Building the Kantorovich potential of six electrons on 11 sites of a simple cubic lattice

A finite lattice model has six electrons, at most one per site. The sites are A (1,1,0), B (1,1,1), C (2,1,1), D (0,0,2), E (1,0,2), F (2,0,2), G (1,1,2), H (2,1,2), J (1,0,3), K (2,0,3), L (2,1,3). The Coulomb pair energy 60/r is rounded to w = 60, 42, 35, 30, 27, 24, 19, 18 at squared distances r² = 1, 2, 3, 4, 5, 6, 10, 11. The mean occupations are ρ = A 0.7, B 0.95, C 0.7, D 0.45, E 0.55, F 0.45, G 0.7, H 0.5, J 0.35, K 0.3, L 0.35. A plan is a mixture of configurations (lists of occupied sites) with these means, and V is the least mean repulsion of any plan. No quantum state with these occupations has less.

The pair energies are
   B  C  D  E  F  G  H  J  K  L
A 60 42 24 27 24 30 27 19 18 19
B    60 35 42 35 60 42 27 24 27
C       24 35 42 42 60 24 27 30
D          60 30 42 27 42 27 24
E             60 60 42 60 42 35
F                42 60 42 60 42
G                   60 42 35 42
H                      35 42 60
J                         60 42
K                            60

Given any potential u on the sites, call a configuration's repulsion minus its sum of u its net energy. If c is the lowest of the 462 net energies, averaging gives V ≥ c + Σ u_i ρ_i. Start from the Hartree potential Σ_{j≠i} w_ij ρ_j, rounded: u = A 176, B 228, C 222, D 187, E 246, F 233, G 248, H 251, J 206, K 204, L 201. The lowest is ACDFGL, with c = 499 − 176 − 222 − 187 − 233 − 248 − 201 = −768, so V ≥ −768 + 1322.25 = 554.25.

If every lowest configuration has at most k electrons in a set S, but ρ(S) > k, raising u on S by δ gains δ(ρ(S) − k), until a fuller configuration ties. Each step scans many sets for an S with a large gain. It lists the configurations that are lowest, then one that ties with them soonest and its present net energy. A site written twice counts double, and is raised by 2δ.
1. S = BG has ρ = 1.65 but gets 1 from ACDFGL. ABEGHK has 2 there, at 611 − 176 − 228 − 246 − 248 − 251 − 204 = −742, so δ = 26. Now u = (176, 254, 222, 187, 246, 233, 274, 251, 206, 204, 201), c = −794, V ≥ 571.15.
2. S = ABC has ρ = 2.35 but gets 2 from ABEGHK, ACDFGL, BCDFGL. ABCFGJ has 3 there, at 591 − 176 − 254 − 222 − 233 − 274 − 206 = −774, so δ = 20. Now u = (196, 274, 242, 187, 246, 233, 274, 251, 206, 204, 201), c = −834, V ≥ 578.15.
3. S = CDEHJ has ρ = 2.55 but gets 2 from ABCFGJ, ABEGHK, ACDFGL, BCDFGL. ACDFGJ has 3 there, at 511 − 196 − 242 − 187 − 233 − 274 − 206 = −827, so δ = 7. Now u = (196, 274, 249, 194, 253, 233, 274, 258, 213, 204, 201), c = −848, V ≥ 582.
4. S = CEHJL has ρ = 2.45 but gets 2 from ABCFGJ, ABEGHK, ACDFGJ, ACDFGL, ACDGHK, BCDFGJ, BCDFGL. ACEGHK has 3 there, at 589 − 196 − 249 − 253 − 274 − 258 − 204 = −845, so δ = 3. Now u = (196, 274, 252, 194, 256, 233, 274, 261, 216, 204, 204), c = −854, V ≥ 583.35.
5. S = ABDEF has ρ = 3.1 but gets at most 3 from ABCFGJ, ABEGHK, ACDFGJ, ACDFGL, ACDGHK, ACEGHK, BCDFGJ, BCDFGL, BCFGJL. ABDEHK has 4 there, at 539 − 196 − 274 − 194 − 256 − 261 − 204 = −846, so δ = 8. Now u = (204, 282, 252, 202, 264, 241, 274, 261, 216, 204, 204), c = −878, V ≥ 584.15.
6. S = CE has ρ = 1.25 but gets 1 from ABCFGJ, ABDEHK, ABEGHK, ACDFGJ, ACDFGL, BCDFGJ, BCDFGL. ABCEHJ has 2 there, at 602 − 204 − 282 − 252 − 264 − 261 − 216 = −877, so δ = 1. Now u = (204, 282, 253, 202, 265, 241, 274, 261, 216, 204, 204), c = −879, V ≥ 584.4.
7. S = ABDEGJL has ρ = 4.05 but gets at most 4 from ABCEHJ, ABCEHK, ABCFGJ, ABDEHK, ABEGHK, ACDFGJ, ACDFGL, BCDFGJ, BCDFGL. ABCEJL has 5 there, at 549 − 204 − 282 − 253 − 265 − 216 − 204 = −875, so δ = 4. Now u = (208, 286, 253, 206, 269, 241, 278, 261, 220, 204, 208), c = −895, V ≥ 584.6.
8. S = ABCDEG has ρ = 4.05 but gets 4 from ABCEHJ, ABCEJL, ABCFGJ, ABDEHK, ABEGHK, ACDFGJ, ACDFGL, BCDFGJ, BCDFGL. ABCEGK has 5 there, at 604 − 208 − 286 − 253 − 269 − 278 − 204 = −894, so δ = 1. Now u = (209, 287, 254, 207, 270, 241, 279, 261, 220, 204, 208), c = −899, V ≥ 584.65.
9. S = AABBCDDEGGHJL has ρ = 8.05 but gets 8 from ABCEGK, ABCEHJ, ABCEJL, ABCFGJ, ABDEHK, ABEGHK, ACDFGJ, ACDFGL, BCDFGJ, BCDFGL. ABCEGL has 9 there, at 611 − 209 − 287 − 254 − 270 − 279 − 208 = −896, so δ = 3. Now u = (215, 293, 257, 213, 273, 241, 285, 264, 223, 204, 211), c = −923, V ≥ 584.8.

The lowest configurations can now be mixed into ρ, and such a plan attains the bound:
probability | configuration | repulsion | sum of u
0.25 | BCDFGL | 577 | 1500
0.2 | ABCEHJ | 602 | 1525
0.2 | ABEGHK | 611 | 1534
0.1 | ABCFGJ | 591 | 1514
0.1 | ABDEHK | 539 | 1462
0.05 | ABCEGL | 611 | 1534
0.05 | ACDFGL | 499 | 1422
0.05 | BCDFGJ | 589 | 1512
Hence V = 0.25·577 + 0.2·602 + 0.2·611 + 0.1·591 + 0.1·539 + 0.05·611 + 0.05·499 + 0.05·589 = 584.8, which is 76.24 below the mean field, Σ_{i<j} w_ij ρ_i ρ_j ≈ 661.04. Relative to that 76.24, the gap was 40% initially, 8.7% after step 2, 0.85% after step 5, 0.26% after step 7 and 0.20% after step 8.

An error in the potential leaves the bound valid, at this price:
change | a lowest configuration | change in c | change in Σ u_i ρ_i | loss
u_B + 5 | ABCEGK | −5 | 4.75 | 0.25
u_B − 5 | ACDFGJ | 0 | −4.75 | 4.75
u_C + 5 | ABCEGK | −5 | 3.5 | 1.5
u_C − 5 | ABDEHK | 0 | −3.5 | 3.5
u_E + 5 | ABCEGK | −5 | 2.75 | 2.25
u_E − 5 | ABCFGJ | 0 | −2.75 | 2.75
u_D + 5 | ABDEHK | −5 | 2.25 | 2.75
u_D − 5 | ABCEGK | 0 | −2.25 | 2.25